Temple and Schur bounds for Ni₄ as a cubane

All 4 sites are Ni²⁺ (s = 1). H = Σ J Sᵢ·Sⱼ over 6 bonds (model values, cm⁻¹):
J = 11 on 3–4
J = 10 on 1–2, 1–3, 2–3, 2–4
J = 9 on 1–4
Bound E(S), the lowest energy of total spin S, and find the ground state's spin.

Bounds are rounded outwards (lower ones down, upper ones up), and the squared elements w and the terms of Schur's sum are rounded up. Errors and differences come from the printed numbers.

With S(…) summing spins, H is H₀ = 9 S₁·S₄ + 10 S(1,4)·S₃ + 10 S(1,3,4)·S₂ plus V = S₃·S₄. If S(1,4) and S(1,3,4) have spins a and b, H₀ has Kambe's levels ε = −0.5 a(a+1) + 5 S(S+1) − 38. Also S₃·S₄ ≥ −1×(1 + 1) = −2.

By Weyl, a sector's nth level is at least its nth ε − 2; ρ is this bound for n = 2. Its first Kambe state has ⟨H⟩ = η ≥ E, where each bond of V adds J × projection factors × the dot product of the groups it joins. V's squared elements w to other states follow from 6j symbols, and only nonzero ones are listed. Temple gives E ≥ η − Σw/(ρ − η) if η < ρ. The Schur complement gives E ≥ L if L < ρ and Σ w/(ε − 2 − L) ≤ η − L.

S = 0, 3 multiplets: (a, b) = (2, 1) at ε = −41, (1, 1) at −39, (0, 1) at −38.
  η = −41 + 1×(1/2)×(−3) = −42.5, and ρ = −41.
  To (1, 1) at −39: w < 0.4167
  Temple: E ≥ −42.5 − 0.4167/1.5 ≥ −42.778.
  Schur: L = −42.74 works, as 0.4167/1.74 ≤ 0.2395 ≤ 0.24.

S = 1, 6 multiplets: (a, b) = (2, 1) at ε = −31, (2, 2) at −31, (1, 0) at −29, (1, 1) at −29, …
  η = −31 + 1×(1/2)×(−3) = −32.5. The lowest ε is degenerate, so Weyl's E ≥ −33 stands.

Diagonalization certifies −42.6458 ≤ E(0) ≤ −42.6457. Errors from that upper end, relative to η − E ≈ −42.5 + 42.6457 = 0.1457, with Schur and Ritz keeping the lowest Kambe states exactly:
  Weyl: ≥ −43 (243%)
  Temple: ≥ −42.778 (91%)
  1 state: ≥ −42.74 (65%), ≤ −42.5 (100%)
  2 states: ≥ −42.657 (7.8%), ≤ −42.632 (9.4%)
Second-order perturbation theory, −42.5 − 0.4167/2 ≈ −42.708, is too low by 43% of η − E.

For other spins Weyl gives E(2) ≥ −13 from (2, 1), E(3) ≥ 17 from (2, 2), E(4) ≥ 57 from (2, 3). So S = 0 is lowest, by between −33 + 42.6457 = 9.6457 and −32.5 + 42.6458 = 10.1458 cm⁻¹.